The spin of seven strongly repelling electrons on an eight-dot piece of the triangular lattice

The dots, with one orbital each, lie on a triangular grid:

 1   2   3   4
   5       6
     7   8

The 10 nearest-neighbour bonds are 1–2–3–4, 7–8, 1–5, 2–5, 3–6, 4–6, 5–7 and 6–8. The Hamiltonian is H = −t Σ hᵢⱼ + U Σ nᵢ↑nᵢ↓, where hᵢⱼ = Σσ (c†ᵢσ cⱼσ + h.c.) hops along a bond. Here t = −1, so energies are in units of |t|.

This finite Hubbard model holds seven electrons, and E(S) is its lowest energy with total spin S. Which spin does the ground state have at large U, and from which U on can that be proved?

Each U that suffices for the proof is rounded up, as are bounds marked ≤, and any U up to which a trial state wins is rounded down. Ratios and percentages come from the printed numbers.

The one-electron levels are −2, −1.532089, −1.263077, −0.515722, −0.347296, 1.182644, 1.879385 and 2.596155. The fully polarized state fills the lowest seven, for an energy of −2.5962 at any U. There is one hole, and the product of the matrix elements −t is positive around every loop, so Nagaoka's theorem puts that state among the lowest at U = ∞. Let T be the hopping, P project on states with no doubly occupied dot, and Q = 1 − P. At U = ∞ only PTP is left.

S | multiplets in P | in Q | lowest of T | lowest of PTP
1/2 | 112 | 2240 | −10.1061 | −2.580419
3/2 | 112 | 1232 | −9.1903 | −2.583359
5/2 | 48 | 168 | −6.4755 | −2.581018
7/2 | 8 | 0 | −2.5962 | −2.596155

The octet wins at U = ∞, and since that state feels no repulsion, its energy E* ≈ −2.596155 is an upper bound at every U. For another spin, let γ be the height of PTP above E*, and κ the depth of T below E*, so that Q(H − E*)Q ≥ U − κ. With B = QTP, the Schur complement shows that this spin lies above E* once U > κ + ‖B(PTP − E*)⁻¹B†‖, and more crudely once U > κ + ‖B‖²/γ. For S = 1/2 the crude value is about 7.5099 + 23.242/0.015736. Keeping all of QHQ gives the exact U at which the spin passes E*. Each value is rounded up and verified (8.2 s in all), and covers every larger U.

S | κ | γ | ‖B‖² | U that suffices: crude | with the resolvent | with all of QHQ
1/2 | 7.5099 | 0.015736 | 23.242 | 1485 | 580 | 572
3/2 | 6.5941 | 0.012796 | 19.198 | 1507 | 577 | 570
5/2 | 3.8793 | 0.015137 | 10.825 | 720 | 143 | 139

So the ground state is an octet for every U ≥ 572. The crude test asks for 2.6 times that, and the resolvent for 1.01 times. The limit is set by S = 1/2, although S = 3/2 comes closer at U = ∞. Trial states show where full polarization fails. Moving the top electron to the lowest orbital with its spin reversed gains 3.8794, and costs U times the double occupancy Σ⟨nᵢ↑⟩⟨nᵢ↓⟩ = 2×0.7148×0.1667 + 2×0.6367×0.1667 + 2×0.9160×0.1667 ≈ 0.756. A Gutzwiller factor g on the doubly occupied amplitudes trades one for the other.

g | ⟨T⟩ − E* ≤ | double occupancy ≤ | beats E* for U <
1 | −3.8793 | 0.75582 | 5.13
0.7 | −3.7314 | 0.60266 | 6.19
0.5 | −3.2963 | 0.43625 | 7.55
0.3 | −2.2939 | 0.21789 | 10.52
0.2 | −1.5233 | 0.11018 | 13.82
0.1 | −0.6289 | 0.03003 | 20.94
0.05 | −0.1743 | 0.00768 | 22.69

The best state with one reversed spin beats E* up to U = 138, and one with S = 1/2 up to 571. The threshold for full polarization therefore lies between 571 and 572. The table's best Gutzwiller state gets to 4% of the latter. Uncertified values of E(S) − E*, for the spins that depend on U, are:

U | S = 1/2 | S = 3/2 | S = 5/2
10 | −1.530 | −1.428 | −0.762
20 | −0.750 | −0.707 | −0.351
50 | −0.275 | −0.258 | −0.101
100 | −0.120 | −0.110 | −0.021
200 | −0.044 | −0.037 | 0.005
500 | −0.002 | −0.002 | 0.011
1000 | 0.007 | 0.006 | 0.013

Other electron numbers N < 8 go the same way. Near ties at U = ∞ are left undecided.

N | E* | other S | κ | γ | ‖B‖² | U with the resolvent | with all of QHQ
2 | −3.5523 (S = 0) | 1 | −0.0202 | 0.0202 | 0.00 | 0 | 0
3 | −4.7952 (S = 3/2) | 1/2 | 0.7369 | 0.0417 | 11.23 | 34.4 | 30.5
4 | −5.4345 (S = 0) | 1 | 1.3607 | 0.0121 | 11.68 | 177 | 173
4 | the same | 2 | −0.1236 | 0.1236 | 0.00 | 0 | 0
5 | −5.6582 (S = 5/2) | 1/2 | 2.6691 | 0.0941 | 19.85 | 43 | 38.2
5 | the same | 3/2 | 1.6527 | 0.0519 | 11.63 | 40.2 | 36.3
6 | −4.612 (S = 0, 1 or 2, within 0.01) | – | – | – | – | – | –